Handy–Bessis bounds for the potential x⁴ − 0.5x³ + x on x > 0

A particle is held in x > 0 by a hard wall, where ψ = 0. It has H = p² + V, with V = x⁴ − 0.5x³ + x and ħ = 2m = 1. Bound the lowest level, E₀.

Bounds, including derived ones, are rounded outwards (lower ones down, upper ones up). Widths come from the printed numbers.

The lowest state has no node, so μₜ = ∫xᵗψ dx are the moments of a positive measure. For a test function h, (H − E)h = R with
  R = −h″ + (x⁴ − 0.5x³ + x − E)h.
At E = E₀, ∫Rψ dx = −σh(0), where σ = |ψ′| at x = 0. Taking h = xᵗ gives
  μₜ₊₄ − 0.5μₜ₊₃ + μₜ₊₁ − Eμₜ − t(t − 1)μₜ₋₂ + σδₜ₀ = 0
With μ₀ = 1, in terms of E, μ₁, μ₂, μ₃ and μ₄,
  σ = E − μ₁ + 0.5μ₃ − μ₄
  μ₅ = Eμ₁ − μ₂ + 0.5μ₄
  μ₆ = 2 + 0.5Eμ₁ − 0.5μ₂ + Eμ₂ − μ₃ + 0.25μ₄
  μ₇ = 1 + 6μ₁ + 0.25Eμ₁ − 0.25μ₂ + 0.5Eμ₂ − 0.5μ₃ + Eμ₃ − 0.875μ₄

Their Hankel matrix must be positive, also when weighted by x. For instance,
  μ₃μ₅ − μ₄² = Eμ₁μ₃ − μ₂μ₃ + 0.5μ₃μ₄ − μ₄² ≥ 0
  μ₄μ₆ − μ₅² = 2μ₄ − E²μ₁² + 2Eμ₁μ₂ − 0.5Eμ₁μ₄ − μ₂² + 0.5μ₂μ₄ + Eμ₂μ₄ − μ₃μ₄ ≥ 0
Where that fails, some h has R > 0 and is not negative at a wall, which the integral above forbids at E₀. At E = 3.3,
  h = x⁴ − 13x² + 19x + 0.3
  h″ = 12x² − 26
  R = x⁸ − 0.5x⁷ − 13x⁶ + 26.5x⁵ − 12.5x⁴ − 13.15x³ + 49.9x² − 62.4x + 25.01
R is positive for x > 0, with minimum 0.38 at x ≈ 0.867. As h > 0 too, the local energy E + R/h exceeds E, and E₀ > 3.3 (Barta).
At E = 4.4,
  h = x⁶ − 2x⁵ − 12x⁴ + 35x³ − 6.3x² − 31.5x + 0.03
  h″ = 30x⁴ − 40x³ − 144x² + 210x − 12.6
  R = x¹⁰ − 2.5x⁹ − 11x⁸ + 42x⁷ − 30.2x⁶ − 31.55x⁵ + 73.58x⁴ − 120.315x³ + 140.22x² − 71.37x + 12.468
R is positive for x > 0, with minimum 0.099 at x ≈ 0.438. Here h(0) = 0.03, and h changes sign at x ≈ 9.52×10⁻⁴ and 2.02. Kept only where h < 0, so that hR < 0, the test function is a trial state of energy below E, so E₀ < 4.4.
The table has the best bounds found as more moments are used, each with an exactly checked h. Diagonalization guides the search for E. The interval's width is relative to the first excitation energy, E₁ − E₀ ≈ 7.36.

moments up to | matrix size | E₀ | width | seconds
x⁴ | 3 | ≥ −0.1 | — | 0.03
x⁶ | 4 | ≥ −0.1 | — | 0.04
x⁸ | 5 | ≥ 3.5 | — | 0.05
x¹⁰ | 6 | [3.78, 4.35] | 0.077 | 0.07
x¹² | 7 | [4.128, 4.25] | 0.017 | 0.07
x¹⁴ | 8 | [4.143, 4.170] | 0.0037 | 0.09
x¹⁶ | 9 | [4.1601, 4.1653] | 7.1×10⁻⁴ | 0.1
x²⁰ | 11 | [4.16172, 4.16190] | 2.4×10⁻⁵ | 0.2
x²⁴ | 13 | [4.1617839, 4.1617893] | 7.3×10⁻⁷ | 0.3
x²⁸ | 15 | [4.16178596, 4.16178613] | 2.3×10⁻⁸ | 0.4

With moments up to x¹⁰: without the matrix weighted by x, only E₀ ≥ 0.7 is found. Any positive factor may multiply both the measure and the test function, which changes the recursion. With moments up to x¹⁰, and factors scaled to the diagonalized state's size:

factor | E₀ | width
exp(−0.7x) | [3.87, 4.33] | 0.063
exp(−2x) | [4.04, 4.8] | 0.10
exp(−4x) | [3.73, 4.49] | 0.10
exp(−0.3x²) | [4.07, 4.26] | 0.026
exp(−0.8x²) | [4.119, 4.199] | 0.011
exp(−2x²) | [−9.2, 5.0] | 1.9

With the factor exp(−0.8x²),
  R = −h″ + 3.2xh′ + (x⁴ − 0.5x³ − 2.56x² + x + 1.6 − E)h
  μₜ₊₄ − 0.5μₜ₊₃ − 2.56μₜ₊₂ + μₜ₊₁ + [1.6(2t + 1) − E]μₜ − t(t − 1)μₜ₋₂ + σδₜ₀ = 0
At E = 4.1,
  h = x⁶ − 5x⁵ + 5x⁴ + 1.8x³ − 0.7x² + 22x + 0.003
  h′ = 6x⁵ − 25x⁴ + 20x³ + 5.4x² − 1.4x + 22
  h″ = 30x⁴ − 100x³ + 60x² + 10.8x − 1.4
  R = x¹⁰ − 5.5x⁹ + 4.94x⁸ + 13.1x⁷ − 2.7x⁶ − 44.758x⁵ + 14.095x⁴ + 55.7585x³ − 40.73768x² + 4.603x + 1.3925
R is positive for x > 0, with minimum 0.021 at x ≈ 1.32. Also h > 0, so E₀ > 4.1.
At E = 4.21,
  h = x⁶ + 300x⁵ − 300x⁴ − 300x³ − 30x² − 3300x + 1
  h′ = 6x⁵ + 1500x⁴ − 1200x³ − 900x² − 60x − 3300
  h″ = 30x⁴ + 6000x³ − 3600x² − 1800x − 60
  R = x¹⁰ + 299.5x⁹ − 452.56x⁸ − 917x⁷ + 1204.59x⁶ + 1200x⁵ − 1659.2x⁴ + 320.5x³ + 183.74x² − 146x + 57.39
R is positive for x > 0, with minimum 8.8 at x ≈ 0.638. Here h(0) = 1, and h changes sign at x ≈ 3.03×10⁻⁴ and 2.32, so E₀ < 4.21.

moments up to | E₀ with this factor | width | seconds
x⁴ | ≥ 0.3 | — | 0.03
x⁶ | ≥ 1.5 | — | 0.2
x⁸ | [3.79, 4.35] | 0.076 | 0.05
x¹⁰ | [4.119, 4.199] | 0.011 | 0.07
x¹² | [4.1588, 4.172] | 0.0018 | 0.08
x¹⁴ | [4.1602, 4.16201] | 2.5×10⁻⁴ | 0.1
x¹⁶ | [4.161752, 4.16199] | 3.2×10⁻⁵ | 0.1
x²⁰ | [4.1617839, 4.1617876] | 5.0×10⁻⁷ | 0.1
x²⁴ | [4.16178597, 4.16178605] | 1.1×10⁻⁸ | 0.2

Let E* be the lowest level for V = x⁴ − 0.5x³ + 0.5x. With test functions exp(−0.8x²) h,
  R = −h″ + 3.2xh′ + (x⁴ − 0.5x³ − 2.56x² + 0.5x + 1.6 − E)h
  μₜ₊₄ − 0.5μₜ₊₃ − 2.56μₜ₊₂ + 0.5μₜ₊₁ + [1.6(2t + 1) − E]μₜ − t(t − 1)μₜ₋₂ + σδₜ₀ = 0
  σ = −1.6 + E − 0.5μ₁ + 2.56μ₂ + 0.5μ₃ − μ₄
  μ₅ = −4.8μ₁ + Eμ₁ − 0.5μ₂ + 2.56μ₃ + 0.5μ₄
  μ₆ = 2 − 2.4μ₁ + 0.5Eμ₁ − 8.25μ₂ + Eμ₂ + 0.78μ₃ + 2.81μ₄
At E = 3.1,
  h = x⁴ + 300x³ − 60x² + 1000x + 10
  h′ = 4x³ + 900x² − 120x + 1000
  h″ = 12x² + 1800x − 120
  R = x⁸ + 299.5x⁷ − 212.56x⁶ + 262.5x⁵ − 175.1x⁴ − 165x³ + 168.4x² − 95x + 105
R is positive for x > 0, with minimum 66 at x ≈ 0.694. Also h > 0, so E* > 3.1.
At E = 4,
  h = x⁴ − 1.8x³ − 0.3x² − 4x + 0.01
  h′ = 4x³ − 5.4x² − 0.6x − 4
  h″ = 12x² − 10.8x − 0.6
  R = x⁸ − 2.3x⁷ − 1.96x⁶ + 1.258x⁵ + 12.278x⁴ − 2.875x³ − 15.2256x² + 7.605x + 0.576
R is positive for x > 0, with minimum 0.037 at x ≈ 0.841. Here h(0) = 0.01, and h changes sign at x ≈ 0.00250 and 2.54, so E* < 4.
Moments up to x²⁴ put E* in [3.70652429, 3.70652440], and E* − E₀ in [−0.45526176, −0.45526157].